Young-diagram inequalities for the SU(4) two-leg ladder

For each n ∈ ℤ, the sites aₙ and bₙ have four states (colours), P swaps two sites, and

H = Σₙ [2 [P(aₙ, aₙ₊₁) + P(bₙ, bₙ₊₁)] + P(aₙ, bₙ)].

Bound the ground-state energy per cell, e, in exact rationals.

Bounds are rounded outwards (lower ones down, upper ones up), but values after ≈ are rounded to the nearest. The gap and percentages come from the printed bounds.

Averaged over n, let x = ⟨P(aₙ, aₙ₊₁) + P(bₙ, bₙ₊₁)⟩/2 and y = ⟨P(aₙ, bₙ)⟩, so that e = 4x + y. A block here is two groups of sites, with one coupling inside each and one between them. The sum P(A) of all swaps in a group equals Σ(column − row) over the boxes of its Young diagram, which has at most four rows and is written by row lengths. The swaps across are P(A; B) = P(A ∪ B) − P(A) − P(B), and α⊗β → γ gives the diagrams of A, B and A ∪ B. A block's lowest level, averaged over its images under the lattice's symmetries, is a linear inequality on the means, and a linear program combines these.

Single bonds give x ≥ −1 and y ≥ −1, so e ≥ −4 − 1 = −5. Such blocks of three, four, five or six gain nothing in x and y alone.

Bring in the uncoupled p = ⟨P(aₙ, aₙ₊₂) + P(bₙ, bₙ₊₂)⟩/2, which must cancel in the end:
- P(a₁, b₂, a₃, a₄; a₂) is least for [211]⊗[1] → [2111], at −5 + 2 = −3, so 2x + y + p ≥ −3.
- 2P(a₁, a₃; a₂) − P(a₁, a₃) is least for [11]⊗[1] → [111], at 2(−3 + 1) − (−1) = −3, tied with [2]⊗[1] → [21], so 4x − p ≥ −3.
Then e = (2/3)(2x + y + p) + (2/3)(4x − p) + (1/3)y ≥ −2 − 2 − 1/3 = −13/3 ≈ −4.3333. An optimal point is x = −5/6, y = −1, p = −1/3.

Bring in the uncoupled q = ⟨P(aₙ, bₙ₊₁) + P(bₙ, aₙ₊₁)⟩/2, which must cancel in the end:
- P(b₁, a₂, b₂, a₃; a₁, b₃) is least for [211]⊗[2] → [2211], at −5 + 2 − 1 = −4, tied with [22]⊗[11] → [2211], [22]⊗[2] → [222] and [31]⊗[11] → [3111], so x + y + p + q ≥ −2.
- 3P(a₁, b₂, a₃; a₂) − P(a₁, b₂, a₃) is least for [111]⊗[1] → [1111], at 3(−6 + 3) − (−3) = −6, tied with [21]⊗[1] → [211] and [3]⊗[1] → [31], so 6x + 3y − p − 2q ≥ −6.
Then e = (4/9)(2x + y + p) + (2/9)(x + y + p + q) + (1/9)(6x + 3y − p − 2q) + (5/9)(4x − p) ≥ −4/3 − 4/9 − 2/3 − 5/3 = −37/9 ≈ −4.1111. An optimal point is x = −17/18, y = −1/3, p = −7/9, q = 1/18.

All two-group blocks of up to six among seven consecutive sites (ordered a₁, b₁, a₂, …), with 7 unknowns, give e ≥ −175/43 ≈ −4.0698 from 7 inequalities, a separate certificate that is not printed. The uncoupled p and q were picked with hindsight, by trying subsets of the means in this program's certificate.

From above, take products of antisymmetrized blocks. A swap is −1 inside one, and between blocks its mean is the chance of equal colours. Periods of 1, 2, 3 and 4 cells were searched.
- Single sites, repeated every two cells: give colour 1 to a₁, b₂ and colour 2 to b₁, a₂. Then x = 0 and y = 0, so e ≤ 0.
- Pairs, repeated every four cells: antisymmetrize a₁a₂ in colours {1, 2}, b₁b₂ in colours {3, 4}, a₃a₄ in colours {3, 4} and b₃b₄ in colours {1, 2}. Then x = (−4×1 + 4×0)/8 = −1/2 and y = 0, so e ≤ −2.
- Up to four sites, repeated every two cells: antisymmetrize a₁b₁a₂b₂ in a singlet. Then x = (−2×1 + 2×1/4)/4 = −3/8 and y = −1, so e ≤ −5/2 = −2.5.

Numerically, weighted clusters of 8 sites certify e ≥ −3.894 (2 s), and a matrix-product state of bond dimension 32 certifies e ≤ −3.186 (7 s). The gap between the rational bounds −175/43 (from all two-group blocks) and −5/2 is 1.57, about 35% of the best upper bound's depth below the infinite-temperature energy of 1.25.

The matrix-product state has x = −0.669, y = −0.510, p = −0.061 and q = −0.004 (uncertified).